3-state Potts model on the pyrochlore lattice, with J₁, J₂, J₃, J₃′ and J₄

The infinite pyrochlore lattice has sites (0,0,0), (1,1,0), (1,0,1), (0,1,1), repeated with periods (2,2,0), (2,0,2) and (0,2,2), with metric R² = x² + y² + z². Each site has one of 3 colours s, and H = Σ J δ(sᵢ, sⱼ), counting each pair once, with couplings labelled by symmetry class.

class | R² | example | pairs per site
1 | 2 | (0,0,0) to (1,1,0) | 3
2 | 6 | (0,0,0) to (2,−1,1) | 6
3 | 8 | (0,0,0) to (−2,2,0), no site at its midpoint | 3
3′ | 8 | (0,0,0) to (2,2,0), a site at its midpoint | 3
4 | 10 | (0,0,0) to (−3,1,0) | 6

Bound the ground-state energy per site, E₀, for (J₁, J₂, J₃, J₃′, J₄) = (4, −3, 3, 4, 2), (5, 2, 1, 1, −1) and (10, 2, 5, −4, 5).

With spatial averages P = ⟨δ(sᵢ, sⱼ)⟩, the energy per site is E = 3J₁P₁ + 6J₂P₂ + 3J₃P₃ + 3J₃′P₃′ + 6J₄P₄. An inequality that holds in every state of a small cluster can be averaged over all the cluster's symmetry images. That makes it a linear constraint on these moments in any configuration, periodic or not. Below, a, b, c, … are the values on a cluster's sites, in order, and brackets give the classes of their pairs. Each step adds a constraint that the last optimum violates, and minimizes E again. The steps were picked from a wider search, with the final certificate known.

For (4, −3, 3, 4, 2), E = 12P₁ − 18P₂ + 9P₃ + 12P₃′ + 12P₄. Term by term, E ≥ −18 at the moments (P₁, P₂, P₃, P₃′, P₄) = (0, 1, 0, 0, 0).
On the triangle a (2,2,0), b (0,1,1), c (2,0,2) [ab, bc in class 2; ac in 3], weights 1, −1, 1 give ⟨Σ N²⟩ = 3 − 4P₂ + 2P₃ ≥ 1, or L₁ = 1 − 2P₂ + P₃ ≥ 0. Here N is the total weight of the sites of one colour, and 3 integers with a given sum have the least Σ N² when as equal as possible. It was −1 at the last optimum; now linear programming gives E ≥ −9 at (0, 1, 1, 0, 0).
On the triangle a (2,1,−1), b (3,−1,0), c (0,0,0) [ab, ac in 2; bc in 4], weights −1, 1, 1 give ⟨Σ N²⟩ = 3 − 4P₂ + 2P₄ ≥ 1, or L₂ = 1 − 2P₂ + P₄ ≥ 0. It was −1, but (0, 1/2, 0, 0, 0) still reaches −9.
On the regular tetrahedron a (0,0,0), b (2,2,0), c (2,0,2), d (0,2,2) [bc, bd, cd in 3; ab, ac, ad in 3′], unit weights give ⟨Σ N²⟩ = 4 + 6P₃ + 6P₃′ ≥ 4+1+1, or L₃ = −1 + 3P₃ + 3P₃′ ≥ 0. It was −1; now E ≥ −6 at (0, 1/2, 1/3, 0, 0).
On the regular tetrahedron a (0,0,0), b (1,1,0), c (1,0,1), d (0,1,1) [all pairs in class 1], unit weights give ⟨Σ N²⟩ = 4 + 12P₁ ≥ 4+1+1, or L₄ = −1 + 6P₁ ≥ 0. It was −1; now E ≥ −4 at (1/6, 1/2, 1/3, 0, 0).
On the tetrahedron a (0,0,0), b (−3,1,0), c (−3,0,1), d (0,1,1) [ad, bc in 1; ab, ac, bd, cd in 4], unit weights give ⟨Σ N²⟩ = 4 + 4P₁ + 8P₄ ≥ 4+1+1, or L₅ = −1 + 2P₁ + 4P₄ ≥ 0. It was −2/3; now E ≥ −7/2 at (1/6, 7/12, 1/3, 0, 1/6).
On a (4,0,0), b (1,1,0), c (1,0,1), d (3,2,1), e (3,1,2) [bc, de in 1; ad, ae, bd, ce in 2; be, cd in 3; ab, ac in 4], weights 1, 1, 1, −1, −1 give ⟨Σ N²⟩ = 5 + 4P₁ − 8P₂ − 4P₃ + 4P₄ ≥ 1, or L₆ = 1 + P₁ − 2P₂ − P₃ + P₄ ≥ 0. It was −1/6; now E ≥ −3 at (1/6, 7/12, 1/6, 1/6, 1/6).
The certificate is E + 3 = 3L₁ + 4L₃ + (1/2)L₄ + (3/2)L₅ + 6L₆, in which no term is negative. From above, a search of periodic cells suggests colour 1 at (0,0,0), (3,2,1), (1,3,2), (2,1,3); colour 2 at (3,3,0), (0,1,1), (2,0,2), (1,2,3); otherwise colour 3, with periods (4,0,0), (0,4,0), (0,0,4) (16-site cell). Per cell 8 of 48, 56 of 96, 8 of 48, 8 of 48 and 16 of 96 pairs are alike, which matches the optimum, so E₀ = −3.
Relative to the ordering energy (a uniformly random configuration’s energy minus this one’s), 9 + 3 = 12, the gap went 125%, 50%, 50%, 25%, 8.3%, 4.2%, 0, and dropping one constraint reopens it to 17% (L₃), 4.2% (L₄), 4.2% (L₅) or 4.2% (L₆). Dropping just L₁ costs nothing. For general couplings the multipliers are (3J₃ − 3J₂ − 3J₃′)/2 on L₁, J₃′ on L₃, (4J₁ + J₂ + J₃ − J₃′ − 4J₄)/8 on L₄, (3J₂ + 3J₃ − 3J₃′ + 12J₄)/8 on L₅ and (3J₃′ − 3J₂ − 3J₃)/2 on L₆. Varying J₃ alone, the proof holds for 1 ≤ J₃ ≤ 7.

For (5, 2, 1, 1, −1), E = 15P₁ + 12P₂ + 3P₃ + 3P₃′ − 6P₄. With L₁ to L₆, E ≥ −5/2 at (1/6, 0, 0, 1/3, 1).
On (0,0,0), (−3,1,0), (0,1,1) [ac in 1; ab, bc in 4], weights 1, −1, 1 give ⟨Σ N²⟩ = 3 + 2P₁ − 4P₄ ≥ 1, or L₇ = 1 + P₁ − 2P₄ ≥ 0. It was −5/6; now E ≥ 0 at (1/6, 0, 0, 1/3, 7/12).
On the tetrahedron a (2,1,−1), b (0,0,0), c (2,2,0), d (1,0,1) [ac, bd in 1; ab, ad, cd in 2; bc in 3′], unit weights give ⟨Σ N²⟩ = 4 + 4P₁ + 6P₂ + 2P₃′ ≥ 4+1+1, or L₈ = −1 + 2P₁ + 3P₂ + P₃′ ≥ 0. It was −1/3; now E ≥ 1 at (1/6, 0, 0, 2/3, 7/12).
On the tetrahedron a (0,0,0), b (−2,2,0), c (0,1,1), d (−2,0,2) [ac in 1; bc, cd in 2; ab, ad, bd in 3], unit weights give ⟨Σ N²⟩ = 4 + 2P₁ + 4P₂ + 6P₃ ≥ 4+1+1, or L₉ = −1 + P₁ + 2P₂ + 3P₃ ≥ 0. It was −5/6; now E ≥ 11/6 at (1/6, 0, 5/18, 2/3, 7/12).
On the tetrahedron a (1,1,0), b (2,2,0), c (0,1,1), d (2,0,2) [ab, ac in 1; ad, bc, cd in 2; bd in 3], unit weights give ⟨Σ N²⟩ = 4 + 4P₁ + 6P₂ + 2P₃ ≥ 4+1+1, or L₁₀ = −1 + 2P₁ + 3P₂ + P₃ ≥ 0. It was −7/18; now E ≥ 2 at (1/6, 1/6, 1/6, 1/6, 7/12).
On a (2,1,−1), b (0,0,0), c (2,2,0), d (1,0,1), e (0,1,1) [ac, bd, be, de in 1; ab, ad, cd, ce in 2; ae, bc in 3′], unit weights give ⟨Σ N²⟩ = 5 + 8P₁ + 8P₂ + 4P₃′ ≥ 4+4+1, or L₁₁ = −1 + 2P₁ + 2P₂ + P₃′ ≥ 0. It was −1/6; now E ≥ 5/2 at (1/6, 1/6, 1/6, 1/3, 7/12).
On a (1,1,0), b (2,2,0), c (1,0,1), d (2,0,2), e (0,2,2) [ab, ac, cd in 1; ad, ae, bc, ce in 2; bd, be, de in 3], unit weights give ⟨Σ N²⟩ = 5 + 6P₁ + 8P₂ + 6P₃ ≥ 4+4+1, or L₁₂ = −2 + 3P₁ + 4P₂ + 3P₃ ≥ 0. It was −1/3; now E ≥ 27/10 at (1/6, 1/10, 11/30, 7/15, 7/12).
On a (4,0,0), b (1,1,0), c (2,2,0), d (1,0,1), e (4,1,1) [ae, bc, bd in 1; cd, ce in 2; ac in 3; ab, ad, be, de in 4], weights −1, 1, 1, 1, −1 give ⟨Σ N²⟩ = 5 + 6P₁ − 2P₃ − 8P₄ ≥ 1, or L₁₃ = 2 + 3P₁ − P₃ − 4P₄ ≥ 0. It was −1/5; now E ≥ 3 at (1/6, 1/10, 11/30, 7/15, 8/15).
The certificate is E − 3 = 3L₁₁ + (3/2)L₁₂ + (3/2)L₁₃. Take colour 1 where z ≡ 0 mod 3; colour 2 for 2; otherwise colour 3 (12-site cell). Per cell 12 of 36, 0 of 72, 12 of 36, 12 of 36 and 48 of 72 pairs are alike, and the moments are (1/3, 0, 1/3, 1/3, 2/3), so E₀ = 3.
Relative to the ordering energy, 9 − 3 = 6, the gap went 92%, 50%, 33%, 19%, 17%, 8.3%, 5.0%, 0, and dropping one constraint reopens it to 9.6% (L₁₁), 8.3% (L₁₂) or 5.0% (L₁₃). The simpler choice of colour 1 at (1,1,0), (1,5,0); colour 2 at (0,0,0), (0,1,1), (0,5,1); otherwise colour 3, with periods (2,0,2), (0,2,2), (2,2,−4) (8-site cell) has moments (1/6, 1/6, 5/6, 11/12, 1/6), so the certificate's nonzero terms are L₁₁ = 7/12, L₁₂ = 5/3 and L₁₃ = 1, and it lies 3·(7/12) + (3/2)·(5/3) + (3/2)·1 = 23/4 above the lower bound.

For (10, 2, 5, −4, 5), E = 30P₁ + 12P₂ + 15P₃ − 12P₃′ + 30P₄. With L₁ to L₁₃, E ≥ 17/6 at (1/6, 1/3, 1/18, 1, 1/6).
On (0,0,0), (2,2,0), (2,0,2) [bc in 3; ab, ac in 3′], weights −1, 1, 1 give ⟨Σ N²⟩ = 3 + 2P₃ − 4P₃′ ≥ 1, or L₁₄ = 1 + P₃ − 2P₃′ ≥ 0. It was −17/18; now E ≥ 17/2 at (1/6, 1/10, 11/30, 41/60, 1/6).
On the tetrahedron a (3,−1,0), b (2,2,0), c (1,0,1), d (4,1,1) [ac, ad, bc, bd in 2; ab, cd in 4], unit weights give ⟨Σ N²⟩ = 4 + 8P₂ + 4P₄ ≥ 4+1+1, or L₁₅ = −1 + 4P₂ + 2P₄ ≥ 0. It was −4/15, but (1/6, 1/6, 5/18, 23/36, 1/6) still reaches 17/2.
On the sites of L₃, weights −1, 1, 1, 1 give ⟨Σ N²⟩ = 4 + 6P₃ − 6P₃′ ≥ 1+1, or L₁₆ = 1 + 3P₃ − 3P₃′ ≥ 0. It was −1/12; now E ≥ 53/6 at (1/6, 1/6, 5/18, 11/18, 1/6).
On a (3,−1,0), b (4,0,0), c (1,1,0), d (2,2,0), e (2,−1,1), f (1,0,1), g (4,1,1), k (3,2,1) [ab, ae, bg, cd, cf, dk, ef, gk in 1; af, ag, be, bk, ce, ck, df, dg in 2; ac, bd, eg, fk in 3; ad, ak, bc, bf, cg, de, ek, fg in 4], unit weights give ⟨Σ N²⟩ = 8 + 16P₁ + 16P₂ + 8P₃ + 16P₄ ≥ 9+9+4, or L₁₇ = −7 + 8P₁ + 8P₂ + 4P₃ + 8P₄ ≥ 0. It was −17/9; now E ≥ 23/2 at (1/6, 3/8, 1/3, 2/3, 1/6).
On a (2,1,−1), b (0,0,0), c (2,2,0), d (2,−1,1), e (0,1,1), f (2,0,2) [ac, be, df in 1; ab, bd, ce, ef in 2; ad, cf in 3; ae, bc, bf, de in 3′; af, cd in 4], weights 1, −1, 1, 1, −1, 1 give ⟨Σ N²⟩ = 6 + 6P₁ − 8P₂ + 4P₃ − 8P₃′ + 4P₄ ≥ 1+1, or L₁₈ = 2 + 3P₁ − 4P₂ + 2P₃ − 4P₃′ + 2P₄ ≥ 0. It was −2/3; now E ≥ 25/2 at (1/6, 5/24, 2/3, 5/6, 1/6).
The certificate is E − 25/2 = (1/2)L₄ + (9/4)L₅ + 3L₁₄ + (9/4)L₁₇ + (3/2)L₁₈. Take colour 1 at (1,1,0), (1,0,1), (1,3,2), (1,1,4); colour 2 at (0,1,1), (0,3,3), (1,0,5), (0,1,5); otherwise colour 3, with periods (2,0,2), (0,4,0), (−2,2,4) (12-site cell). Per cell 6 of 36, 12 of 72, 27 of 36, 30 of 36 and 12 of 72 pairs are alike, and the moments are (1/6, 1/6, 3/4, 5/6, 1/6), so 25/2 ≤ E₀ ≤ 53/4. The gap, 3·(1/12) + (3/2)·(1/3) = 3/4, comes from L₁₄ = 1/12 and L₁₈ = 1/3. The search did not close it.
Relative to the ordering energy, 25 − 53/4 = 47/4, the gap went 89%, 40%, 40%, 38%, 15%, 6.4%, and dropping one constraint widens it to 11% (L₄), 11% (L₅), 8.5% (L₁₄), 38% (L₁₇) or 15% (L₁₈). The simpler choice of colour 1 at (1,1,0), (1,5,0); colour 2 at (0,0,0), (0,1,1), (0,5,1); otherwise colour 3, with periods (2,0,2), (0,2,2), (2,2,−4) (8-site cell) has moments (1/6, 1/6, 5/6, 11/12, 1/6), so the certificate's nonzero terms are L₁₇ = 1/3 and L₁₈ = 1/6, and it lies (9/4)·(1/3) + (3/2)·(1/6) = 1 above the lower bound.

The searches whose results were kept took 0.7 s.